Weighted clusters for the spin-1/2 XXZ model on the stacked triakis triangular lattice, J = (1, 1, 1, 1), Δ = 3

Spins 1/2 sit on the infinite stacked triakis triangular lattice (identical layers directly above each other). Its 3D cell has three sites (A, B1, B2), and A(1,0,0) is A shifted by (1,0,0) cells. Each cell's twelve bonds form four symmetry classes:
class 1, J₁ = 1: A–A(1,0,0), A–A(0,1,0), A–A(1,−1,0) (in a layer, making sheets)
class 2, J₂ = 1: A–B1, A–B1(1,0,0), A–B1(0,1,0), A–B2, A–B2(−1,0,0), A–B2(0,−1,0) (in a layer, making sheets)
class 3, J₃ = 1: A–A(0,0,1) (between layers, making chains)
class 4, J₄ = 1: B1–B1(0,0,1), B2–B2(0,0,1) (between layers, making chains)
H = Σ J (SˣᵢSˣⱼ + SʸᵢSʸⱼ + Δ SᶻᵢSᶻⱼ) counts each bond once, with Δ = 3 and ħ = 1. Bound the ground-state energy per site, e.

Bounds are rounded outwards (lower ones down, upper ones up). Unless stated otherwise, gaps and percentages come from the printed numbers.

Let t₁, t₂, t₃, t₄ be the means of ⟨SˣSˣ + SʸSʸ⟩ over each class and z₁, z₂, z₃, z₄ those of ⟨SᶻSᶻ⟩ over each class. Then e = t₁ + 2t₂ + (1/3)t₃ + (2/3)t₄ + 3z₁ + 6z₂ + z₃ + 2z₄. One bond splits by its total Sᶻ, with levels −1.25, −0.25, 0.75. Term by term, e ≥ −4 × 1.25 = −5.0000.

Any state bounds e from above. These repeat a unit along the given cell vectors, perhaps with commuting or disjoint gates on top, so that interval arithmetic can evaluate them on the infinite lattice.
optimized unit | repeated by | e ≤
six unentangled spins | (1,0,0) (0,1,0) (0,0,2) | −1.5 + 10⁻⁶
six spins with 24 commuting gates exp(−iθSᶻSᶻ), one a bond, in local axes | (1,0,0) (0,1,0) (0,0,2) | −1.5882
one 12-site cluster | (1,0,1) (1,0,−1) (1,−2,0) | −1.5279
one 12-site cluster joined by three 4-site gates | (1,0,1) (1,−1,−1) (0,1,−2) | −1.5509

For Anderson's cluster bound, spread one cell's total couplings, 3 for t₁, 6 for t₂, 1 for t₃, 2 for t₄, 9 for z₁, 18 for z₂, 3 for z₃ and 6 for z₄, over the matching terms in a cluster, to make an operator W. Averaged over its symmetry copies, ⟨W⟩ = 3e in the ground state, so e ≥ λ/3 for its lowest eigenvalue λ. The weights can be tuned, and other terms added with weights that cancel over equivalent places, since neither changes that average. These are five of 30 clusters tried with tuned weights, each the best trade-off of bound and simplicity in its size range, except IV, picked as a weaker contrast:
I, a class-4 bond with four of its eight neighbours: B1, B1(0,0,1), A, A(0,0,1), A(−1,0,0), A(0,−1,0)
II, B1 with its five neighbours and three further sites: B1, A, A(−1,0,0), A(0,−1,0), B2(−1,−1,0), B1(0,0,1), B1(0,0,−1), A(0,0,1), A(0,0,−1)
III, B1 with its five neighbours and six further sites: B1, B1(0,0,1), B1(0,0,−1), A, A(−1,0,0), A(0,−1,0), A(0,0,1), A(0,0,−1), A(−1,0,1), A(−1,0,−1), A(0,−1,1), A(0,−1,−1)
IV, a class-4 bond with its eight neighbours and two further sites: B1, B1(0,0,1), B1(0,0,−1), B1(0,0,2), B1(0,0,−2), B1(0,0,3), A, A(−1,0,0), A(0,−1,0), A(0,0,1), A(−1,0,1), A(0,−1,1)
V, B1 with its five neighbours and eight further sites: B1, A, A(−1,0,0), A(0,−1,0), B2(−1,−1,0), A(−1,−1,0), B1(0,0,1), B1(0,0,−1), A(−1,0,1), A(−1,0,−1), A(0,−1,1), A(0,−1,−1), A(0,0,1), A(0,0,−1)

The table has certified lower bounds on e, with the number of free weights in brackets. The gap is from a row's best bound to the best trial state's energy, relative to that energy's magnitude, 1.5882.
cluster | sites | bonds by class | equal weights | tuned weights | added pair terms | added four-site terms | gap | seconds
I | 6 | 3+4+1+1 | −2.1975 | −1.8787 (6) | −1.8785 (10) | −1.8784 (30) | 18% | 0.2
II | 9 | 3+7+2+2 | −2.0547 | −1.7331 (8) | −1.7272 (12) | −1.7116 (47) | 7.8% | 0.8
III | 12 | 9+9+6+2 | −1.7272 | −1.6997 (4) | −1.6980 (6) | −1.6918 (69) | 6.5% | 17
IV | 12 | 6+6+3+5 | −1.8609 | −1.7651 (4) | −1.7466 (12) | −1.7407 (118) | 9.6% | 25
V | 14 | 11+12+6+2 | −1.7698 | −1.6708 (20) | −1.6664 (44) | not run | 4.9% | 13
On V, tuned weights close 55% of the gap from −1.7698 and added pair terms 2.4%. The 9 sites of II beat the 12 of IV by 0.0291.

Number the sites of III from 1 to 12. Each row's terms share its weight evenly.
for | terms | equal weight | mean in a ground state of that W | tuned weight
t₁ | 4–5, 4–6, 5–6 | 1 | −0.079 | 1.9
t₁ | 7–9, 7–11, 8–10, 8–12, 9–11, 10–12 | 2 | −0.109 | 1.1
t₂ | 1–4, 1–5, 1–6 | 2 | −0.068 | 3.7
t₂ | 2–7, 2–9, 2–11, 3–8, 3–10, 3–12 | 4 | −0.093 | 2.3
t₃ | 4–7, 4–8, 5–9, 5–10, 6–11, 6–12 | 1 | −0.157 | 1
t₄ | 1–2, 1–3 | 2 | −0.138 | 2
z₁ | 4–5, 4–6, 5–6 | 3 | −0.045 | 9.8
z₁ | 7–9, 7–11, 8–10, 8–12, 9–11, 10–12 | 6 | −0.064 | −0.8
z₂ | 1–4, 1–5, 1–6 | 6 | −0.092 | 18.6
z₂ | 2–7, 2–9, 2–11, 3–8, 3–10, 3–12 | 12 | −0.088 | −0.6
z₃ | 4–7, 4–8, 5–9, 5–10, 6–11, 6–12 | 3 | −0.190 | 3
z₄ | 1–2, 1–3 | 6 | −0.208 | 6
Equal weights let z₁ be −0.064 on 7–9 but −0.045 on the equivalent 4–5. Tuning gives these two terms the weights −0.13 and 3.3, and both means become −0.050 in a mixture of the tuned W's lowest states. For total Sᶻ = 0, 1, 2, 3, 4, W's lowest levels are −5.0996, −5.0928, −4.8490, −4.6776, −4.5386, and no other sector goes below the least of them. With these rounded weights, interval Cholesky factorization proves W ≥ −5.0996, so e ≥ −1.6999. The table's −1.6997 comes from a separate certificate, with the weights tuned to seven decimals.

That optimum still tells apart operators that the lattice makes equivalent. Added terms equalize the sets (a) and (b) in turn.
set | added terms | mean just before its turn | weight
(a) | Sᶻ₁Sᶻ₇, Sᶻ₁Sᶻ₈, Sᶻ₁Sᶻ₉, Sᶻ₁Sᶻ₁₀, Sᶻ₁Sᶻ₁₁, Sᶻ₁Sᶻ₁₂ | 0.083 | −2.97
(a) | Sᶻ₂Sᶻ₄, Sᶻ₃Sᶻ₄, Sᶻ₂Sᶻ₅, Sᶻ₃Sᶻ₅, Sᶻ₂Sᶻ₆, Sᶻ₃Sᶻ₆ | 0.085 | 2.97
(b) | SˣSˣ + SʸSʸ on 1–7, 1–8, 1–9, 1–10, 1–11, 1–12 | 0.016 | −0.96
(b) | SˣSˣ + SʸSʸ on 2–4, 2–5, 2–6, 3–4, 3–5, 3–6 | 0.021 | 0.96
The twelve earlier weights are now 1.91, 1.09, 3.88, 2.12, 1, 2, 8.98, 0.02, 19.81, −1.81, 3, 6. With this rounding, W ≥ −5.0939, so e ≥ −1.6980, a gain of 0.0019. With unrounded weights, the two steps bring 52% and 48% of the gain.

The best lower bound is the table's entry for V with added pair terms, whose certificate isn't printed. So −1.6664 ≤ e ≤ −1.5882, which is 0.0882 to 0.1664 below the unentangled state's −1.5.
uncertified mean | optimum of cluster V | best trial state | difference × coefficient in e
t₁ | −0.0560 | 0.0049 | 0.0609
t₂ | −0.0710 | −0.0507 | 0.0406
t₃ | −0.1334 | −0.0977 | 0.0119
t₄ | −0.0963 | −0.0414 | 0.0366
z₁ | 0.0056 | 0.2141 | 0.6255
z₂ | −0.1218 | −0.2284 | −0.6396
z₃ | −0.2019 | −0.2236 | −0.0217
z₄ | −0.2219 | −0.2399 | −0.0360
The last column adds up to 0.0782, which is cluster V's gap.

Retuning cluster III, without added terms, at other values of Δ gives these bounds, beside some of its uncertified means:
Δ | e ≥ | z₁ | z₂ | z₃ | z₄
0 | −0.6692 | −0.04 | −0.05 | −0.07 | −0.06
1 | −0.9185 | −0.05 | −0.07 | −0.11 | −0.11
2 | −1.2752 | −0.05 | −0.09 | −0.16 | −0.18
4 | −2.1559 | −0.05 | −0.10 | −0.21 | −0.23
5 | −2.6276 | −0.05 | −0.10 | −0.22 | −0.24
7 | −3.5934 | −0.06 | −0.10 | −0.23 | −0.24
Used as a trial state at another Δ, the original ground state has energy e + (z₁ + 2z₂ + (1/3)z₃ + (2/3)z₄)(Δ − 3), which can't be below that row's bound. Since e ≤ −1.5882, Δ = 7 gives z₁ + 2z₂ + (1/3)z₃ + (2/3)z₄ ≥ (−3.5934 + 1.5882)/4 ≥ −0.502 and Δ = 1 gives z₁ + 2z₂ + (1/3)z₃ + (2/3)z₄ ≤ (−0.9185 + 1.5882)/(−2) ≤ −0.334.